Diamagnetism and the Landau bound combined

(a) A particle in the plane has H = Π² + V, where Π = p − A and ħ = 2m = 1. The field curl A is B = r²/2 + 4, and V = 4r². Enclose its lowest energy E₀ over all angular momenta.
(b) As in (a), with B = r²/2 + 8.

Bounds are rounded outwards (lower ones down, upper ones up). Gaps and percentages come from the rounded numbers as printed.

(a) As [Π₁, Π₂] = iB, Π² − B is a square. By the diamagnetic inequality also Π² ≥ div W − W² for any radial field W, with div W = W′ + W/r. Mixing them in shares θ and 1 − θ gives H ≥ U = V + θB + (1 − θ)(div W − W²).

θ = 1 has U = 9r²/2 + 4, and so E₀ ≥ 4.

θ = 0 with W = 2r has
  U = 4r² + (4 − 4r²) = 4
so E₀ ≥ 4.

θ = 3/4 with W = 25r/6 has
  U = 4r² + (3/4)(r²/2 + 4) + (1/4)(25/3 − 625r²/36) = 5r²/144 + 61/12
  U − 61/12 = 5r²/144 ≥ 0
so E₀ ≥ 61/12 > 5.0833.

Upper bound. Take A azimuthal, of size r³/8 + 2r. Radial states see the potential r⁶/64 + r⁴/2 + 8r². The state ψ = e^(−ar²/2) has ⟨rⁿ⁺²⟩/⟨rⁿ⟩ = (n + 2)/(2a), and kinetic energy a. So ⟨H⟩ = a + 3/(32a³) + 1/a² + 8/a, which has a minimum near a = 2.95, and a = 3 gives E₀ ≤ 3 + 1/288 + 1/9 + 8/3 = 185/32 < 5.7813.

So 5.0833 ≤ E₀ ≤ 5.7813, a gap of 16% of ⟨Π²⟩ (4.42). Numerically (uncertified) E₀ ≈ 5.77979. On the same scale the lower bounds 4.0000, 4.0000 and 5.0833 miss it by 40%, 40% and 16%, and the upper by 0.034%.

(b) θ = 1 has U = 9r²/2 + 8, and so E₀ ≥ 8.

θ = 0 with W = 2r has
  U = 4r² + (4 − 4r²) = 4
so E₀ ≥ 4.

θ = 9/10 with W = 13r/2 has
  U = 4r² + (9/10)(r²/2 + 8) + (1/10)(13 − 169r²/4) = 9r²/40 + 17/2
  U − 17/2 = 9r²/40 ≥ 0
so E₀ ≥ 17/2 = 8.5.

Upper bound. Take A azimuthal, of size r³/8 + 4r. Radial states see the potential r⁶/64 + r⁴ + 20r². The state ψ = e^(−ar²/2) has ⟨rⁿ⁺²⟩/⟨rⁿ⟩ = (n + 2)/(2a), and kinetic energy a. So ⟨H⟩ = a + 3/(32a³) + 2/a² + 20/a, which has a minimum near a = 4.57, and a = 9/2 gives E₀ ≤ 9/2 + 1/972 + 8/81 + 40/9 = 8791/972 < 9.0443.

So 8.5000 ≤ E₀ ≤ 9.0443, a gap of 6.7% of ⟨Π²⟩ (8.17). Numerically (uncertified) E₀ ≈ 9.04285. On the same scale the lower bounds 8.0000, 4.0000 and 8.5000 miss it by 13%, 62% and 6.6%, and the upper by 0.018%.